Closed-form bounds for a benzenoid C₃₀H₁₆ non-Kekulé diradical of eight rings in the Hubbard model

The molecule is C₃₀H₁₆, with the SMILES [CH]1C=CC=C2C=C3C(=CC4=C5C3=CC3=CC=CC6=CC7=CC=CC(=C7C5=C63)[CH]4)C=C12. Its 30 carbons, numbered in that order, have one π orbital each, and the 37 bonds are 1–2–…–27, 29–30, 1–30, 5–30, 7–12, 8–29, 10–28, 11–26, 14–27, 18–27, 20–25 and 24–28. The Hamiltonian is H = −t Σ hᵢⱼ + U Σ nᵢ↑nᵢ↓, where hᵢⱼ = Σσ (c†ᵢσ cⱼσ + h.c.) hops along a bond. Here t = 1 and U = 6, so energies are in units of t.

We bracket E₀, the lowest energy of this finite lattice model with 30 π electrons, from the bond graph and its spectrum. Working figures are rounded, while bounds come from interval arithmetic.

Bounds are rounded outwards (lower ones down, upper ones up), and working figures to the nearest. Gaps and percentages come from the printed bounds, and a percentage after “at least” is rounded down.

The graph is bipartite, with the 16 atoms 1, 3, 5, 7, 9, 11, 13, 15, 17, 19, 21, 23, 25, 27, 28 and 29 on one sublattice and 14 on the other, so by Lieb's theorem the ground state has spin 1. Its adjacency matrix A has two zero eigenvalues, and the others are ±x, where y = x² solves y¹⁴ − 37y¹³ + 608y¹² − … + 8432 = 0. So x = 2.65799, 2.39193, 2.15034, 2.09595, 1.69321, 1.59743, 1.53520, 1.31894, 1.28193, 1 (three times), 0.87546 and 0.52138. Dropping the repulsion gives E₀ ≥ −2Σx ≥ −42.240.

Langer and Mattis's bound splits H − 45 by spin, into two copies of Tσ + 1.5Σsᵢ(nᵢσ − ½), where Tσ is one spin's hopping and sᵢ = 2nᵢ,−σ − 1 = ±1 is conserved. With s the diagonal matrix of those signs, each is at least −½tr√(A² + 2.25 − 1.5(As + sA)). Changing sign on one sublattice reverses only the last term, so by concavity it can be dropped:
E₀ ≥ 45 − tr√(A² + 2.25) ≈ 45 − 2(3.0520 + 2.8234 + 2.6218 + 2.5774 + 2.2621 + 2.1913 + 2.1464 + 1.9974 + 1.9732 + 3×1.8028 + 1.7368 + 1.5880) − 2×1.5 = −18.7564, and the certified bound is E₀ ≥ −18.757.

Counting closed walks avoids the eigenvalues. From tr A² = 74, Jensen's inequality gives E₀ ≥ 45 − 30√(37/15 + 2.25) ≥ −20.154. The graph has 37 bonds, 58 two-bond paths, 91 three-bond paths, 14 three-armed stars and eight 6-cycles, so tr A⁴ = 2×37 + 4×58 = 306 and tr A⁶ = 2×37 + 12×58 + 6×91 + 12×14 + 12×8 = 1580. The Gauss rule with these moments of y = x² has nodes at the roots of 926y² − 6189y + 5821, 1.1324 and 5.5512, with weights 20.9414 and 9.0586. It can only overestimate √(y + 2.25), whose fourth derivative is negative, so E₀ ≥ −18.816, which recovers 96% of the 1.397 that Jensen lost.

For upper bounds, let the two spins fill the negative levels of −A with opposite staggered potentials ±Δ. At Δ = 2.6, with ω = √(x² + Δ²), each eigenvalue ±x contributes −x²/ω to the hopping energy and Δ/ω to the total staggered moment.

x | eigenvalues | ω | x²/ω | Δ/ω
2.65799 | 2 | 3.71819 | 1.90009 | 0.69926
2.39193 | 2 | 3.53289 | 1.61945 | 0.73594
2.15034 | 2 | 3.37401 | 1.37046 | 0.77060
2.09595 | 2 | 3.33961 | 1.31542 | 0.77853
1.69321 | 2 | 3.10273 | 0.92401 | 0.83797
1.59743 | 2 | 3.05152 | 0.83623 | 0.85203
1.53520 | 2 | 3.01941 | 0.78056 | 0.86110
1.31894 | 2 | 2.91541 | 0.59669 | 0.89181
1.28193 | 2 | 2.89885 | 0.56690 | 0.89691
1.00000 | 6 | 2.78568 | 0.35898 | 0.93334
0.87546 | 2 | 2.74343 | 0.27937 | 0.94772
0.52138 | 2 | 2.65176 | 0.10251 | 0.98048
0.00000 | 2 | 2.60000 | 0.00000 | 1.00000

The hopping energy is −22.73726, and the moment per atom is m = 0.870158. Each atom's double occupancy is (1 − mᵢ²)/4, and uneven moments only lower the total, so this spin-density wave's repulsion is at most 45(1 − m²) ≈ 10.92713, and E₀ ≤ −11.810. A self-consistent unrestricted determinant reaches −11.834, with |n↑ − n↓| = 0.89 (1, 2, 3, 4, 6, 9, 13, 15, 16, 17, 19, 21, 22, 23, 28, 29), 0.85 (11, 25, 27) and 0.84 (5, 7, 8, 10, 12, 14, 18, 20, 24, 26, 30) on the atoms in brackets.

A product of singlets puts the six-electron ground state on the hexagons {1, 2, 3, 4, 5, 30}, {10, 11, 24, 25, 26, 28} and {14, 15, 16, 17, 18, 27} (at most −2.6485 each) and the two-electron one on 6–7, 8–29, 12–13, 20–21 and 22–23 (3 − √13 = −0.6056 each), and leaves one electron on each of atoms 9 and 19. The other 14 bonds average to zero, so E₀ ≤ −10.973.

With the unrestricted determinant, −18.757 ≤ E₀ ≤ −11.834, a gap of 59% of that state's binding energy from separate atoms. A matrix-product state of bond dimension 200 reaches −14.586, so at least 39% of that gap is on the upper side. Redoing the closed-form constructions at other U gives:

U | E₀ ≥ | ≤ spin-density wave | ≤ product of singlets | gap to the best of these
0.5 | −38.914 | −38.506 | −30.653 | 1.1%
1 | −35.928 | −34.792 | −27.611 | 3.3%
2 | −30.872 | −27.484 | −22.408 | 12%
4 | −23.580 | −16.887 | −15.148 | 40%
8 | −15.419 | −9.021 | −8.504 | 71%
16 | −8.732 | −4.595 | −4.411 | 90%